Casimir inequalities for the spin-(½, 5/2, ½) Heisenberg strip of corner-sharing triangles with pendant spins

Each cell n ∈ ℤ has spins aₙ, bₙ and cₙ of lengths ½, 5/2 and ½ (ħ = 1), and

H = Σₙ [aₙ·bₙ + bₙ·aₙ₊₁ + aₙ·aₙ₊₁ + 2 bₙ·cₙ].

Bound the ground-state energy per cell, e, in exact rationals by adding angular momenta.

Bounds and percentage ranges are rounded outwards (lower ends down, upper ends up), but a fraction's decimal after ≈ is rounded to the nearest. The gap and percentages come from the printed bounds.

Averaged over n, let x = ⟨aₙ·bₙ + bₙ·aₙ₊₁⟩/2, y = ⟨aₙ·aₙ₊₁⟩ and z = ⟨bₙ·cₙ⟩, so that e = 2x + y + 2z. A block here is two groups of spins, with one coupling inside each and one between them. The pairs in a group of total length A add up to [A(A + 1) − Σs(s + 1)]/2, and groups of lengths A ≥ B have a scalar product in [−B(A + 1), AB]. A block's lowest level, averaged over its images under the lattice's symmetries, is a linear inequality on the means, and a linear program combines these.

Single bonds give x ≥ −7/4, y ≥ −3/4 and z ≥ −7/4, so e ≥ −7/2 − 3/4 − 7/2 = −31/4 = −7.75.

Blocks of three spins:
- a₂·(b₁ + b₂) ≥ −½×(5 + 1), so x ≥ −3/2 (the last optimum had −7/4).
- With a₁ + a₂ of length 0 or 1, 2 b₁·(a₁ + a₂) + 7 a₁·a₂ is at least 0 − 21/4 = −21/4 or −7 + 7/4 = −21/4, so 4x + 7y ≥ −21/4 (was −49/4).
Then e = (10/7)x + (1/7)(4x + 7y) + 2z ≥ −15/7 − 3/4 − 7/2 = −179/28 ≈ −6.3929. An optimal point is x = −3/2, y = 3/28, z = −7/4. Such blocks of four, five or six gain nothing in x, y and z alone.

Bring in the uncoupled p = ⟨bₙ·bₙ₊₁⟩ and q = ⟨aₙ·bₙ₊₁ + bₙ·aₙ₊₂⟩/2, which must cancel in the end:
- With a₁ + b₁ + b₂ of length ½, 3/2, 5/2, 7/2, 9/2 or 11/2, 11 a₂·(a₁ + b₁ + b₂) + a₁·b₁ + a₁·b₂ + b₁·b₂ is at least −17, −21, −24, −26, −27 or −27, so 23x + 11y + p + q ≥ −27.
- With a₁ + b₁ of length 2 or 3, −6 b₂·(a₁ + b₁) + 5 a₁·b₁ is at least −30 − 35/4 = −155/4 or −45 + 25/4 = −155/4, so 5x − 6p − 6q ≥ −155/4.
Then e = (1/67)(4x + 7y) + (60/737)(23x + 11y + p + q) + (10/737)(5x − 6p − 6q) + 2z ≥ −21/268 − 1620/737 − 775/1474 − 7/2 = −1689/268 ≈ −6.3022. An optimal point is x = −385/268, y = 19/268, z = −7/4, p = 1575/268, q = −165/268.

Bring in the uncoupled r = ⟨aₙ·cₙ + cₙ·aₙ₊₁⟩/2 and t = ⟨bₙ·cₙ₊₁ + cₙ·bₙ₊₁⟩/2, which must cancel in the end:
- With a₁ + b₁ + c₁ + b₂ of length 0, 1, 2, 3, 4, 5 or 6, 10 a₂·(a₁ + b₁ + c₁ + b₂) + a₁·b₁ + a₁·c₁ + a₁·b₂ + b₁·c₁ + b₁·b₂ + c₁·b₂ is at least −19/2, −37/2, −43/2, −47/2, −49/2, −49/2 or −47/2, so 21x + 10y + z + p + q + 11r + t ≥ −49/2.
- With a₁ + b₁ + c₁ of length 3/2, 5/2 or 7/2, −b₂·(a₁ + b₁ + c₁) + a₁·b₁ + a₁·c₁ + b₁·c₁ is at least −15/4 − 13/4 = −7, −25/4 − 3/4 = −7 or −35/4 + 11/4 = −6, so x + z − p − q + r − t ≥ −7.
- With b₁ + c₁ + b₂ of length ½, 3/2, 5/2, 7/2, 9/2 or 11/2, 9 a₂·(b₁ + c₁ + b₂) + b₁·c₁ + b₁·b₂ + c₁·b₂ is at least −31/2, −37/2, −41/2, −43/2, −43/2 or −41/2, so 18x + z + p + 9r + t ≥ −43/2.
- With a₁ + a₂ of length 0 or 1, −2 c₁·(a₁ + a₂) + a₁·a₂ is at least 0 − 3/4 = −3/4 or −1 + 1/4 = −3/4, so y − 4r ≥ −3/4.
- With b₁ + c₁ of length 2 or 3, −6 b₂·(b₁ + c₁) + 5 b₁·c₁ is at least −30 − 35/4 = −155/4 or −45 + 25/4 = −155/4, so 5z − 6p − 6t ≥ −155/4.
Then e = (3/41)(21x + 10y + z + p + q + 11r + t) + (3/41)(x + z − p − q + r − t) + (8/369)(18x + z + p + 9r + t) + (11/41)(y − 4r) + (2008/1107)z + (4/1107)(5z − 6p − 6t) ≥ −147/82 − 21/41 − 172/369 − 33/164 − 3514/1107 − 155/1107 = −1031/164 ≈ −6.2866. An optimal point is x = −245/164, y = 33/164, z = −7/4, p = 1015/164, q = −165/164, r = 39/164, t = −195/164.

All two-group blocks of up to six among seven consecutive spins (ordered a₁, b₁, c₁, a₂, …), with 13 unknowns, give e ≥ −6.2746 from 8 inequalities, a separate certificate that is not printed. The uncoupled p, q, r and t were picked with hindsight, by trying subsets of the means in this program's certificate.

From above, take products of blocks in which two groups at full length are coupled to their least total spin. The projection theorem gives the moments, and a bond between blocks has their product. Periods of 1, 2 and 3 cells were searched.
- Single spins, repeated every cell: point a₁, c₁ up and b₁ down. Then x = −5/4, y = 1/4 and z = −5/4, so e ≤ −19/4 = −4.75.
- Pairs, repeated every cell: couple b₁ with c₁ to total spin 2, pointing down, so that ⟨b₁·c₁⟩ = −7/4, ⟨bᶻ₁⟩ = −7/3 and ⟨cᶻ₁⟩ = 1/3; point a₁ up. Then x = −7/6, y = 1/4 and z = −7/4, so e ≤ −67/12 ≈ −5.5833.
- Up to five spins, repeated every cell: couple b₁ with a₁ + c₁ (spin 1) to total spin 3/2, pointing up, so that, for example, ⟨a₁·b₁⟩ = −7/4, ⟨bᶻ₁⟩ = 21/10 and ⟨aᶻ₁⟩ = −3/10. Then x = (−7/4 − 63/100)/2 = −119/100, y = 9/100 and z = −7/4, so e ≤ −579/100 = −5.79.

Numerically, locally translation-invariant density matrices on 8 spins certify e ≥ −6.1979 (3 s for the best cluster tried), and a matrix-product state of bond dimension 32 certifies e ≤ −6.1967 (0.9 s). The gap between the rational bounds −6.2746 (from all two-group blocks) and −579/100 is 0.485, about 7.8% of |e| ≈ 6.1967. By the numerical bounds, the rational lower bound's own error is 15 to 17% of that gap.

The matrix-product state has x = −1.448, y = 0.191, z = −1.746, p = 5.263, q = −0.848, r = 0.214 and t = −0.820 (uncertified). Its excess over −1031/164 is the sum of each inequality's slack times its multiplier:

inequality | slack | multiplier | product
21x + 10y + z + p + q + 11r + t ≥ −49/2 | 0.205 | 3/41 | 0.015
x + z − p − q + r − t ≥ −7 | 0.425 | 3/41 | 0.031
18x + z + p + 9r + t ≥ −43/2 | 0.059 | 8/369 | 0.001
y − 4r ≥ −3/4 | 0.085 | 11/41 | 0.023
z ≥ −7/4 | 0.004 | 2008/1107 | 0.007
5z − 6p − 6t ≥ −155/4 | 3.362 | 4/1107 | 0.012

These products, from the rounded means, add up to 0.089.